Order of two Bloch levels at X in a face-centred cubic lattice with space group F4̄3c

A particle in the infinite continuum has H = −∇² + V, with

V = C₁ − 0.3 C₂ + 2 C₃ − 0.4 C₄
C₁ = cos 2x + cos 2y + cos 2z
C₂ = cos(2x + 2y) + cos(2x − 2y) + cyclic
C₃ = sin 2x sin 2y sin 2z
C₄ = cos 5x cos 3y cos z − cos 5x cos y cos 3z + cyclic

Lengths are in units of a/2π and energies of (2πħ/a)²/2m, for a cube of side a. Reciprocal vectors G = (h, j, l) have integer entries that are all even or all odd, and |G|² = h² + j² + l².

At Bloch vector k = (1, 0, 0), sector A is odd under (x, y, z) → (x + π, −z, −y) and (−x, −y, z). Sector B is odd under (−x + π, z, −y) and (x + π, −z, −y). Bound their lowest levels, E_A and E_B, and Δ = E_B − E_A. “+ cyclic” adds the two images, under x → y → z → x, of all the terms before it in its sum.

Bounds are rounded outwards (lower ones down, upper ones up), and each term in a sum's upper bound is rounded up. Percentages and bounds on Δ come from the printed numbers.

Term by term V ≥ −(1×3 + 0.3×6 + 2×1 + 0.4×6) = −9.2, and subdividing the cell proves V ≥ v = −4.81.

Sector A has symmetrized waves of kinetic energy 1, 5, 9, …, of which twelve are needed.

function | kinetic energy t | mean square
f₁ = sin x | 1 | 1/2
f₂ = sin x cos 2y + sin x cos 2z | 5 | 1/2
f₃ = sin 3x | 9 | 1/2
f₄ = cos x sin 2y sin 2z | 9 | 1/8
f₅ = sin x cos 2y cos 2z | 9 | 1/8
f₆ = sin 3x cos 2y + sin 3x cos 2z | 13 | 1/2
f₇ = cos 3x sin 2y sin 2z | 17 | 1/8
f₈ = sin 4x cos 3y cos z − sin 4x cos y cos 3z | 26 | 1/4
f₉ = sin 2x cos 5y cos z − sin 2x cos y cos 5z | 30 | 1/4
f₁₀ = sin 2x cos 5y cos 3z − sin 2x cos 3y cos 5z | 38 | 1/4
f₁₁ = sin 4x cos 5y cos z − sin 4x cos y cos 5z | 42 | 1/4
f₁₂ = sin 6x cos 3y cos z − sin 6x cos y cos 3z | 46 | 1/4

C₁f₁ = −(1/2) f₁ + f₂ + (1/2) f₃
C₂f₁ = −f₂ + 2 f₅ + f₆
C₃f₁ = (1/2) f₄ − (1/2) f₇
C₄f₁ = −(1/2) f₈ + (1/2) f₉ + (1/2) f₁₀ − (1/2) f₁₁ + (1/2) f₁₂
Vf₁ = −0.5 f₁ + 1.3 f₂ + 0.5 f₃ + f₄ − 0.6 f₅ − 0.3 f₆ − f₇ + 0.2 f₈ − 0.2 f₉ − 0.2 f₁₀ + 0.2 f₁₁ − 0.2 f₁₂

So f₁ has energy θ = 1 − 0.5 = 0.5, and squared couplings (after normalization) w₂ = 1.3² = 1.69, w₃ = 0.5² = 0.25, w₄ = 1²/4 = 0.25, w₅ = 0.6²/4 = 0.09, w₆ = 0.3² = 0.09, w₇ = 1²/4 = 0.25, w₈ = 0.2²/2 = 0.02, w₉ = 0.2²/2 = 0.02, w₁₀ = 0.2²/2 = 0.02, w₁₁ = 0.2²/2 = 0.02 and w₁₂ = 0.2²/2 = 0.02. W = V − v is nonnegative with mean 4.31 in f₁, so Cauchy–Schwarz gives W ≥ |Wf₁⟩⟨Wf₁|/⟨f₁, Wf₁⟩ (Aronszajn). This rank-one term lifts the lowest level of −∇² + v from −3.81 to at least E, for any E between that and the next level, 0.19, at which Σ w/(t + v − E) ≤ 4.31²/(E + 3.81) − 4.31. At E = −0.81 the left side is 1.69/1 + 0.59/5 + 0.09/9 + 0.25/13 + 0.02/22 + 0.02/26 + 0.02/34 + 0.02/38 + 0.02/42 ≤ 1.690 + 0.118 + 0.010 + 0.020 + 0.001 + 0.001 + 0.001 + 0.001 + 0.001 = 1.843 and the right is at least 1.882, so E_A ≥ −0.81. V averages −0.8 in f₂, so f₁ + u f₂ has energy (0.5 + 2.6 u + 4.2 u²)/(1 + u²), and u = −0.32 gives E_A ≤ 0.09.

Sector B starts at t = 1, 5, 9, …, of which 13 are needed.

function | t | mean square
g₁ = cos x | 1 | 1/2
g₂ = cos x cos 2y + cos x cos 2z | 5 | 1/2
g₃ = cos 3x | 9 | 1/2
g₄ = cos x cos 2y cos 2z | 9 | 1/8
g₅ = sin x sin 2y sin 2z | 9 | 1/8
g₆ = cos 3x cos 2y + cos 3x cos 2z | 13 | 1/2
g₇ = sin 3x sin 2y sin 2z | 17 | 1/8
g₈ = cos 4x cos 3y cos z − cos 4x cos y cos 3z | 26 | 1/4
g₉ = cos 2x cos 5y cos z − cos 2x cos y cos 5z | 30 | 1/4
g₁₀ = cos 5y cos 3z − cos 3y cos 5z | 34 | 1/2
g₁₁ = cos 2x cos 5y cos 3z − cos 2x cos 3y cos 5z | 38 | 1/4
g₁₂ = cos 4x cos 5y cos z − cos 4x cos y cos 5z | 42 | 1/4
g₁₃ = cos 6x cos 3y cos z − cos 6x cos y cos 3z | 46 | 1/4

C₁g₁ = (1/2) g₁ + g₂ + (1/2) g₃
C₂g₁ = g₂ + 2 g₄ + g₆
C₃g₁ = (1/2) g₅ + (1/2) g₇
C₄g₁ = (1/2) g₈ − (1/2) g₉ + (1/2) g₁₀ + (1/2) g₁₁ − (1/2) g₁₂ + (1/2) g₁₃
Vg₁ = 0.5 g₁ + 0.7 g₂ + 0.5 g₃ − 0.6 g₄ + g₅ − 0.3 g₆ + g₇ − 0.2 g₈ + 0.2 g₉ − 0.2 g₁₀ − 0.2 g₁₁ + 0.2 g₁₂ − 0.2 g₁₃

Here θ = 1 + 0.5 = 1.5, and w₂ = 0.7² = 0.49, w₃ = 0.5² = 0.25, w₄ = 0.6²/4 = 0.09, w₅ = 1²/4 = 0.25, w₆ = 0.3² = 0.09, w₇ = 1²/4 = 0.25, w₈ = 0.2²/2 = 0.02, w₉ = 0.2²/2 = 0.02, w₁₀ = 0.2² = 0.04, w₁₁ = 0.2²/2 = 0.02, w₁₂ = 0.2²/2 = 0.02 and w₁₃ = 0.2²/2 = 0.02. Now W has mean 5.31, and E = −0.06 lies between −3.81 and 0.19. The sum is 0.49/0.25 + 0.59/4.25 + 0.09/8.25 + 0.25/12.25 + 0.02/21.25 + 0.02/25.25 + 0.04/29.25 + 0.02/33.25 + 0.02/37.25 + 0.02/41.25 ≤ 1.960 + 0.139 + 0.011 + 0.021 + 0.001 + 0.001 + 0.002 + 0.001 + 0.001 + 0.001 = 2.138, against 5.31²/3.75 − 5.31 ≥ 2.208, so E_B ≥ −0.06. V averages 0.2 in g₂, so g₁ + u g₂ has energy (1.5 + 1.4 u + 5.2 u²)/(1 + u²), and u = −0.18 gives E_B ≤ 1.38.

So far −0.15 ≤ Δ ≤ 2.19, which leaves the order open. Now let P project on a sector's n functions of least kinetic energy, listed above or not. Ritz's upper bound ignores the rest. Schur's lower bound keeps the couplings to them, but lowers V to −4.81 among them. Aronszajn's lowers W = V + 4.81 ≥ 0 to WP(PWP)⁻¹PW, and also bounds the second level, which Temple's inequality needs.

sector | n | Ritz (upper) | Schur | Aronszajn | Temple | (upper − best lower)/splitting | time
A | 1 | 0.50 | −1.04 | −0.80 | −1.90 | 99.8% | 4 ms
A | 5 | −0.023 | −0.089 | −0.085 | −0.191 | 4.8% | 5 ms
A | 12 | −0.0645 | −0.0705 | −0.0703 | −0.0949 | 0.45% | 8 ms
A | 28 | −0.06864 | −0.06949 | −0.06949 | −0.07608 | 0.065% | 13 ms
A | 63 | −0.069367 | −0.069382 | −0.069382 | −0.069568 | 0.0012% | 28 ms
B | 1 | 1.50 | −0.15 | −0.06 | −17.04 | 120% | 5 ms
B | 5 | 1.273 | 1.213 | 1.215 | 1.115 | 4.5% | 5 ms
B | 12 | 1.2382 | 1.2315 | 1.2315 | 1.1965 | 0.51% | 8 ms
B | 28 | 1.2351 | 1.2323 | 1.2323 | 1.2127 | 0.22% | 13 ms
B | 63 | 1.232750 | 1.232736 | 1.232736 | 1.232538 | 0.0011% | 34 ms

Hence 1.302103 ≤ Δ ≤ 1.302132, and A is lower. Among all the levels at this k (uncertified), E_A is band 1 and E_B is band 3.

First-order perturbation theory gives Δ = 1. Second order gives 0.5 − 1.69/4 − 0.59/8 − 0.09/12 − 0.25/16 − 0.02/25 − 0.02/29 − 0.02/37 − 0.02/41 − 0.02/45 ≈ −0.0223 for A, which is provably too high, by about 3.6% of |Δ|. For B it gives 1.5 − 0.49/4 − 0.59/8 − 0.09/12 − 0.25/16 − 0.02/25 − 0.02/29 − 0.04/33 − 0.02/37 − 0.02/41 − 0.02/45 ≈ 1.2765, which is provably too high, by about 3.4% of |Δ|.

Against E_A ≈ −0.06938 (from a more precise calculation), at n = 12 the Ritz value, −0.06456, is 0.00482 too high and the Schur bound, −0.07041, is 0.00103 too low. The omitted part of the state has mean kinetic energy 26 and mean potential −0.5 (uncertified), where the bound assumes −4.81. Giving every omitted function the least of their kinetic energies, 21, makes the Schur bound −0.07251, which multiplies its error by 3.0. Using the floor −9.2 instead makes the Schur bound −0.07208, which multiplies its error by 2.6.